Stability against breakup of charges (−1, −3, +2, +2) of masses (2, 2, 1.5, 1)

Four point charges move in continuous three-dimensional space, with H = Σ pᵢ²/2mᵢ + Σᵢ<ⱼ qᵢqⱼ/rᵢⱼ and ħ = 1. Particles 1 to 4 have charges −1, −3, +2, +2 and masses 2, 2, 1.5, 1. E is the bottom of the spectrum, at zero total momentum. Labels such as 13 name groups of particles. Is there a bound state, and by how much?

All bounds are rounded outwards (lower ones down, upper ones up). Percentages come from the printed numbers and, except the first trial function's, are rounded down.

By the HVZ theorem the continuum starts at the lowest breakup into two fragments. A trial energy proves binding only against lower bounds on those. A fragment with no attraction counts as 0, and a pair with attraction −g/r and ν = 1/mᵢ + 1/mⱼ has −g²/(2ν). Triples are bounded below by a verified local energy (Barta) or by their pairs. Upper bounds come from Gaussians or from their own breakups. Rounded outwards:
13: g = 2, ν = 7/6, energy [−1.7143, −1.7142]
14: g = 2, ν = 1.5, energy [−1.3334, −1.3333]
23: g = 6, ν = 7/6, energy [−15.4286, −15.4285]
24: g = 6, ν = 1.5, energy −12
123: [−15.4538, −15.4285], not shown to be below its pair 23
124: [−12.0199, −12.0000], not shown to be below its pair 24
134: [−1.7179, −1.7142], not shown to be below its pair 13
234: [−18.1453, −18.0999], at least 17% below its pair 23

The breakups are:
fragments | their charges | energy
234 + 1 | +1, −1 | [−18.1453, −18.0999]
14 + 23 | +1, −1 | [−16.7620, −16.7618]
123 + 4 | −2, +2 | [−15.4538, −15.4285]
13 + 24 | +1, −1 | [−13.7143, −13.7142]
124 + 3 | −2, +2 | [−12.0199, −12.0000]
134 + 2 | +3, −3 | [−1.7179, −1.7142]
12 + 34 | −4, +4 | 0
The lowest is 234 + 1. If the lowest breakup has oppositely charged fragments, their 1/r tail binds them. Here every breakup is of that type. So the system is bound whatever a trial function gives.

A first trial function is exp(−Σ aᵢⱼrᵢⱼ²), with a₁₃ = 0.14, a₁₄ = 0.22, a₂₃ = 7.1, a₂₄ = 0.75 and the rest zero. Its kinetic energy is (3/2)Σaν ≈ (3/2)(0.14 × 7/6 + 0.22 × 1.5 + 7.1 × 7/6 + 0.75 × 1.5) ≈ 14.85. Each ⟨1/r⟩ is √(8/(πΩ)), where Ω is the pair's resistance in a network of conductances aᵢⱼ: Ω₁₂ = 3.253, Ω₁₃ = 3.267, Ω₁₄ = 2.976, Ω₂₃ = 0.1393, Ω₂₄ = 1.198, Ω₃₄ = 1.309. The potential energy is 3 × 0.8848 − 2 × 0.8829 − 2 × 0.9250 − 6 × 4.276 − 6 × 1.458 + 4 × 1.395 ≈ −29.79. The total, about −14.94, is 18% short of −18.1453.

Sums of such Gaussians, with every aᵢⱼ locally optimized as a random search adds terms, under a growing cap on their widths, give in ball arithmetic the upper bounds U. Margins are relative, and rounded down.
Gaussians | U | margin below −18.1453 | below −18.0999 (no proof) | seconds
1 | −14.97 | −17.5% | −17.3% | 0.02
3 | −17.65 | −2.73% | −2.49% | 0.05
8 | −18.42 | 1.51% | 1.76% | 0.2
20 | −18.6589 | 2.83% | 3.08% | 0.8
60 | −18.7217 | 3.17% | 3.43% | 2.7
200 | −18.7287 | 3.21% | 3.47% | 11

U first passes −18.1453 with eight Gaussians. The system is bound, by at least 0.583. A separate splitting of H into triples gives E ≥ −19.291, so the binding energy is at most 1.20.

In the last trial state (⟨1/r⟩ is rounded so as to raise the energy, and ⟨r⟩ is uncertified):
pairs | qᵢqⱼ | ⟨1/r⟩ | ⟨r⟩ | ⟨r⟩ of the pair alone
12 | +3 | 1.0146 | 1.31 | –
13 | −2 | 1.0562 | 1.31 | 0.875
14 | −2 | 1.1245 | 1.29 | 1.13
23 | −6 | 4.6225 | 0.339 | 0.292
24 | −6 | 2.6579 | 0.616 | 0.375
34 | +4 | 1.8859 | 0.717 | –